Density-matrix bounds for acetaldehyde oxide (CH₃CHOO) as the O1–O2 bond stretches, (8e, 7o)

The model geometry is Cs, with these bond lengths in Å: C1–C2 1.47; C2–O1 1.26; O1–O2 1.32; C1–H1, C1–H2 1.10; C1–H3 1.09; C2–H4 1.09. Angles: O1–C2–C1 120°, O2–O1–C2 118°, H4–C2–C1 126°, H3–C1–C2 112°, H1–C1–C2 109°. Dihedrals: H1–C1–C2–O1 57°, O2–O1–C2–C1 0°, O1–C2–C1–H3 180°, H4–C2–C1–H3 0°. From there O1–O2 is set to r = 1.1, 1.32, 1.6, 1.9, 2.2, 2.6 and 3.3 Å, the pieces moving rigidly. At each point H is the Coulomb Hamiltonian of 8 electrons in the 7 natural orbitals of a ¹A′ CASSCF/6-31G solution, with 12 inner orbitals (11 a′, 1 a″) kept full. This finite model is defined by its integrals in double precision, and its lower bounds say nothing about the continuum.

Orbitals at 1.32 Å (Cs labels; main atomic weights):
1 (a′): σ(C2–O1); O1 2p 61%, C2 2p 24%
2 (a″): π(O1–O2); O1 2p 50%, O2 2p 48%
3 (a′): σ(O1–O2); O1 2p 50%, O2 2p 40%
4 (a″): mixed; C2 2p 41%, O2 2p 36%
5 (a″): π*(C2–O1, O1–O2); C2 2p 53%, O1 2p 28%
6 (a′): σ*(O1–O2); O2 2p 54%, O1 2p 26%
7 (a′): σ*(C2–O1); C2 2p 35%, O1 2p 23%, C2 2s 20%, non-valence 10%

E(r) is H's lowest singlet eigenvalue, in millihartree (mEh) from −227.491 hartree. The correlation energy will mean its depth below the restricted Hartree–Fock solution of H that is reached from Φ, the closed-shell determinant of these orbitals with most weight in that state. How do the lower bounds hold up along this path, and do MP2 or coupled cluster fall below them?

Energy bounds are rounded outwards (lower ones down, upper ones up), and MP2, CCSD and CCSD(T) energies towards E. The bounds' gaps, and the percentages that follow, come from the printed numbers.

⟨H⟩ is linear in the one- and two-electron density matrices (the moments), so its minimum under conditions that every state obeys is a lower bound, here certified in interval arithmetic. The minimizing moments are called the optimum. With annihilators a, occupations n = a†a and their total N, ⟨B†B⟩ ≥ 0 for any linear combination B of monomials aa (D), a†a† (Q) or a†a (G). For aaa (T1) or a†aa (T2), the three-electron terms cancel in ⟨B†B + BB†⟩ ≥ 0. The moments are spin-invariant, and obey the sum rules ⟨X(N − 8)⟩ = ⟨XS_z⟩ = 0 for X = 1 or a†a.

Full CI gives the trial state Ψ (¹A′), which is numerically exact, so the gaps below are the lower bounds' own slack.
r | natural occupations | weight of Φ | correlation energy | E ≤
1.1 Å | 1.98 1.98 1.97 1.85 0.17 0.02 0.02 | 0.90 | 141 | −48.395
1.32 Å | 1.98 1.97 1.95 1.89 0.14 0.05 0.02 | 0.90 | 146 | −152.335
1.6 Å | 1.99 1.97 1.95 1.93 0.08 0.05 0.03 | 0.92 | 136 | −165.370
1.9 Å | 2.00 1.97 1.96 1.93 0.07 0.03 0.03 | 0.94 | 126 | −150.047
2.2 Å | 2.00 1.98 1.97 1.93 0.07 0.03 0.02 | 0.94 | 121 | −135.873
2.6 Å | 2.00 1.98 1.97 1.93 0.07 0.03 0.02 | 0.94 | 119 | −125.680
3.3 Å | 2.00 1.98 1.97 1.93 0.07 0.03 0.02 | 0.94 | 118 | −119.045

Lower bounds, with each gap as a share of the correlation energy:
r | DQ | DQG | DQG+T1 | DQG+T1+T2
1.1 Å | −491 (314%) | −58.29 (7.0%) | −51.99 (2.5%) | −48.952 (0.40%)
1.32 Å | −719 (388%) | −164.71 (8.5%) | −157.72 (3.7%) | −153.621 (0.88%)
1.6 Å | −812 (475%) | −175.23 (7.3%) | −169.87 (3.3%) | −166.142 (0.57%)
1.9 Å | −740 (468%) | −155.98 (4.7%) | −153.11 (2.4%) | −150.601 (0.44%)
2.2 Å | −710 (474%) | −140.46 (3.8%) | −138.64 (2.3%) | −136.329 (0.38%)
2.6 Å | −685 (470%) | −129.77 (3.4%) | −128.35 (2.2%) | −126.086 (0.34%)
3.3 Å | −669 (466%) | −123.00 (3.4%) | −121.69 (2.2%) | −119.432 (0.33%)
mean seconds | 0.1 | 0.3 | 0.6 | 3.4

Next is the DQG optimum, uncertified. An eigenvalue is the least value of a condition's mean square over B with coefficients of norm 1 (– if above −10⁻⁵).
r | DQG gap | largest difference from Ψ's occupations | T1 eigenvalue | T2 eigenvalue | gap closed by T1
1.1 Å | 9.895 | 0.0078 | −0.0060 | −0.0087 | 64%
1.32 Å | 12.375 | 0.016 | −0.0063 | −0.013 | 56%
1.6 Å | 9.86 | 0.017 | −0.0066 | −0.012 | 54%
1.9 Å | 5.933 | 0.0084 | −0.0051 | −0.0073 | 48%
2.2 Å | 4.587 | 0.0072 | −0.0038 | −0.0056 | 40%
2.6 Å | 4.09 | 0.0068 | −0.0033 | −0.0052 | 35%
3.3 Å | 3.955 | 0.0068 | −0.0033 | −0.0052 | 33%

At 1.32 Å, where the DQG gap is largest in mEh, Ψ has the leading weights |2222000⟩ 0.896, |2220200⟩ 0.049, |2112110⟩ 0.016 (digits are occupations of that point's natural orbitals, in order). The DQG optimum violates T2, for example on orbitals 3 [σ(O1–O2)], 5 [π*(C2–O1, O1–O2)] and 6 [σ*(O1–O2)]. For B = a†₅↓a₆↑a₃↑ (braces are anticommutators), {B†, B} = n₃↑(1−n₅↓)n₆↑ + (1−n₃↑)n₅↓(1−n₆↑) = n₅↓ − n₃↑n₅↓ + n₃↑n₆↑ − n₅↓n₆↑ has the mean 0.002 in Ψ, but −0.004 in that optimum. Alone, this inequality gives E ≥ −164.53, closing 1.5% of the gap.

That optimum also violates T1, for example on orbitals 2 [π(O1–O2)], 4 [mixed] and 5 [π*(C2–O1, O1–O2)]. Take B₁ = a₄↓a₄↑a₂↑ and B₂ = a₅↓a₅↑a₂↑.
rounded mean of | Ψ | DQG
{B₁†, B₁} = n₂↑n₄↑n₄↓ + (1−n₂↑)(1−n₄↑)(1−n₄↓) = 1 − n₂↑ − n₄↑ − n₄↓ + n₂↑n₄↑ + n₂↑n₄↓ + n₄↑n₄↓ | 0.9247 | 0.9205
{B₂†, B₂} = n₂↑n₅↑n₅↓ + (1−n₂↑)(1−n₅↑)(1−n₅↓) | 0.0522 | 0.0526
{B₁†, B₂} = [n₂↑ + (1−n₂↑)]a†₄↑a†₄↓a₅↓a₅↑ = a†₄↑a†₄↓a₅↓a₅↑ | −0.2131 | −0.2265
In the last column the cross term's size exceeds the Cauchy–Schwarz limit √(0.9205×0.0526) = 0.2200. For B = B₁ + 4B₂, ⟨B†B + BB†⟩ = 0.9205 + 16×0.0526 − 8×0.2265 = −0.0499, against 0.0551 in Ψ. Alone, this 2×2 block gives E ≥ −164.66, closing 0.4% of the gap.

At 3.3 Å, Ψ has the leading weights |2222000⟩ 0.944, |2220200⟩ 0.025, |2211110⟩ 0.011. The DQG optimum violates T2, for example on orbitals 2 [O1 2p], 4 [π(C2–O1)], 5 [π*(C2–O1)] and 7 [outer O1 p]. Take B₁ = a†₇↓a₄↓a₄↑, B₂ = a†₇↓a₅↓a₅↑ and B₃ = a†₂↓a₅↑a₄↓.
rounded mean of | Ψ | DQG
{B₁†, B₁} = n₄↑n₄↓(1−n₇↓) + (1−n₄↑)(1−n₄↓)n₇↓ = n₇↓ + n₄↑n₄↓ − n₄↑n₇↓ − n₄↓n₇↓ | 0.9511 | 0.9518
{B₂†, B₂} = n₅↑n₅↓(1−n₇↓) + (1−n₅↑)(1−n₅↓)n₇↓ | 0.0316 | 0.0331
{B₃†, B₃} = (1−n₂↓)n₄↓n₅↑ + n₂↓(1−n₄↓)(1−n₅↑) | 0.0097 | 0.0079
{B₁†, B₂} = [(1−n₇↓) + n₇↓]a†₄↑a†₄↓a₅↓a₅↑ = a†₄↑a†₄↓a₅↓a₅↑ | −0.1576 | −0.1692
{B₁†, B₃} = −[n₄↓ + (1−n₄↓)]a†₂↓a†₄↑a₇↓a₅↑ = −a†₂↓a†₄↑a₇↓a₅↑ | −0.0443 | −0.0444
{B₂†, B₃} = −[n₅↑ + (1−n₅↑)]a†₂↓a†₅↓a₇↓a₄↓ = −a†₂↓a†₅↓a₇↓a₄↓ | 0.0126 | 0.0138
For B = B₁ + 6B₂ − 5B₃, the last column gives ⟨B†B + BB†⟩ = 0.9518 + 36×0.0331 + 25×0.0079 − 12×0.1692 + 10×0.0444 − 60×0.0138 = −0.0735, against 0.1270 in Ψ. Alone, this 3×3 block, the better of two tried, gives E ≥ −122.94, closing 1.5% of the gap.

MP2, CCSD (iterated from the CISD amplitudes) and CCSD(T) are floating-point values for the same H, on the restricted Hartree–Fock solution that Φ relaxes to.
r | HOMO–LUMO gap (hartree) | MP2 | CCSD | CCSD(T)
1.1 Å | 0.49 | −23.3 | −43.6 | −47.39
1.32 Å | 0.50 | −124.7 | −146.5 | −150.81
1.6 Å | 0.64 | −153.2 | −163.2 | −164.19
1.9 Å | 0.77 | −146.2 | −148.40 | −148.89
2.2 Å | 0.78 | −133.7 | −134.48 | −134.80
2.6 Å | 0.77 | −123.6 | −124.40 | −124.65
3.3 Å | 0.76 | −116.6 | −117.81 | −118.03
All the values shown lie above the upper bounds, and so above E.

One point's lower bound and another's upper bound enclose E(3.3 Å) − E(1.6 Å), which the trial energies put at 46.325.
conditions | at least | at most | width over that
DQG | −123.00 − (−165.370) = 42.37 | −119.045 − (−175.23) = 56.185 | 30%
DQG+T1 | −121.69 − (−165.370) = 43.68 | −119.045 − (−169.87) = 50.825 | 15%
DQG+T1+T2 | −119.432 − (−165.370) = 45.938 | −119.045 − (−166.142) = 47.097 | 2.5%
DQG proves that 1.6 Å is the lowest of these points in this orbital space, whereas DQ cannot rule out 1.1 Å, 1.32 Å, 1.9 Å, 2.2 Å, 2.6 Å or 3.3 Å. That order need not hold for the real molecule.